The magnetization curve of the spin-½ Heisenberg asymmetric sawtooth chain

Each cell n ∈ ℤ has spins aₙ and bₙ of length ½ (ħ = 1), and

H = H₀ − h Sᶻ_total, with H₀ = Σₙ [aₙ·bₙ + 2 bₙ·aₙ₊₁ + 0.75 aₙ·aₙ₊₁].

Bound M, the ground state's Sᶻ per cell, for h ≥ 0.

Bounds on energies, M and h are rounded outwards (lower ones down, upper ones up). Widths come from the printed bounds.

Let e(h) be the ground-state energy per cell. At h = 1.5, the translates of

K = 0.5 a₂·b₂ + 0.5 a₃·b₃ + 0.4 b₁·a₂ + b₂·a₃ + 0.6 b₃·a₄ + 0.4 a₂·a₃ + 0.35 a₃·a₄ − 0.4 aᶻ₂ − 0.7 aᶻ₃ − 0.4 aᶻ₄ − 0.35 bᶻ₁ − 0.75 bᶻ₂ − 0.4 bᶻ₃

add up to H. The lowest sectors of K begin at −0.737 for total Sᶻ = −1 (15 states), −1.5082 for 0 (20), −1.507 for 1 (15) and −1.393 for 2 (6). So e(1.5) ≥ −1.5082.

Below, L ≤ e comes in the same way from clusters of up to nine spins, with the best added operator that cancels between translates. These are separate certificates, which are not printed, and L(1.5) = −1.50388 improves on the bound from K. A matrix-product state with ⟨H₀⟩ ≤ ε and magnetization m (both rounded safely) gives e ≤ U = ε − hm, rounded up. Reversing all spins shows that M ≥ 0 for h > 0. A ground state at h is a trial state at h′, so (h′ − h)M ≤ U(h) − L(h′), and the best h′ on each side gives the last column. A cluster certificate proves M = 1 for h > 3.152.

h | ε | m | U | L | proved M
0 | −1.50387 | 0 | −1.50387 | −1.50388 | within ±0.00001
0.25 | −1.50387 | 0 | −1.50387 | −1.50388 | 0 to 0.00001
0.5 | −1.50387 | 0 | −1.50387 | −1.50388 | 0 to 0.00001
0.75 | −1.50387 | 0 | −1.50387 | −1.50388 | 0 to 0.00002
1 | −1.50387 | 0 | −1.50387 | −1.50388 | 0 to 0.00002
1.25 | −1.50387 | 0 | −1.50387 | −1.50388 | 0 to 0.00004
1.5 | −1.50387 | 0 | −1.50387 | −1.50388 | 0 to 0.14
1.75 | −1.1121 | 0.2396 | −1.5314 | −1.5365 | 0.11 to 0.32
2 | −0.8856 | 0.3607 | −1.607 | −1.6111 | 0.28 to 0.45
2.25 | −0.59193 | 0.5 | −1.71693 | −1.7173 | 0.423 to 0.501
2.5 | −0.59193 | 0.5 | −1.84193 | −1.84231 | 0.4985 to 0.5017
2.75 | −0.59193 | 0.5 | −1.96693 | −1.96734 | 0.499 to 0.544
3 | −0.165 | 0.6448 | −2.0994 | −2.1029 | 0.52 to 0.86
3.25 | 0.9375 | 1 | −2.3125 | −2.3125 | 1

The trial energy −1.50387 exceeds L(1.5) by at most 0.00001, so M ≤ 0.00001/(1.5 − h) below 1.5. For 0 < h ≤ 1.125, this keeps M within 0 to 0.00003. The trial state at h = 0 has, averaged over n, ⟨aₙ·bₙ⟩ = −0.032, ⟨bₙ·aₙ₊₁⟩ = −0.747 and ⟨aₙ·aₙ₊₁⟩ = 0.030.

The trial energy −0.59193 − 0.5h exceeds L(2.25) by at most 0.00037 and L(2.75) by at most 0.00041, so 0.5 − 0.00037/(h − 2.25) ≤ M ≤ 0.5 + 0.00041/(2.75 − h) in between. For 2.375 ≤ h ≤ 2.625, this keeps M within 0.4970 to 0.5033, where 1/2 is 1/2 of saturation. The trial state at h = 2.25 has, averaged over n, ⟨aᶻₙ⟩ = 0.158, ⟨bᶻₙ⟩ = 0.342, ⟨aₙ·bₙ⟩ = −0.081, ⟨bₙ·aₙ₊₁⟩ = −0.205 and ⟨aₙ·aₙ₊₁⟩ = −0.134.

At h = 0.75, the rows 0 and 1.5 give (−1.50388 + 1.50387)/0.75 ≤ M ≤ (−1.50387 + 1.50388)/0.75. That interval depends on the cluster (a run of sites in the order a₁, b₁, a₂, …) as follows.

best of up to three clusters of each length, by the sum of both L | L(0) | L(1.5) | M(0.75) | width, as a part of saturation | time
a₁b₁a₂ | −1.5104 | −1.624 | 0 to 0.17 | 17% | 0.05 s
b₁…a₃ | −1.5104 | −1.522 | 0 to 0.025 | 2.5% | 0.07 s
a₁…a₃ | −1.50436 | −1.50458 | 0 to 0.00095 | 0.095% | 0.1 s
a₁…b₃ | −1.50436 | −1.50436 | 0 to 0.00066 | 0.066% | 0.1 s
a₁…a₄ | −1.50392 | −1.50392 | 0 to 0.00007 | 0.0070% | 0.2 s
a₁…b₄ | −1.50392 | −1.50392 | 0 to 0.00007 | 0.0070% | 0.5 s
first table (up to 9 spins) | −1.50388 | −1.50388 | 0 to 0.00002 | 0.0020% | 4 s

The rounded table can't prove an exactly flat plateau, but it limits how wide one can be. A state of magnetization M has ⟨H₀⟩ ≥ L + hM for every row of the first table. To be a ground state it must lie at or below every trial energy, which is possible only between the fields listed here for chosen values of M.

M | ⟨H₀⟩ ≥ | lowest h | highest h
0 | −1.50388 | 0 | (−1.1121 + 1.50388)/0.2396 ≤ 1.64
1/2 | −0.5923 | (−0.5923 + 0.8856)/(0.5 − 0.3607) ≥ 2.10 | (−0.165 + 0.5923)/(0.6448 − 0.5) ≤ 2.96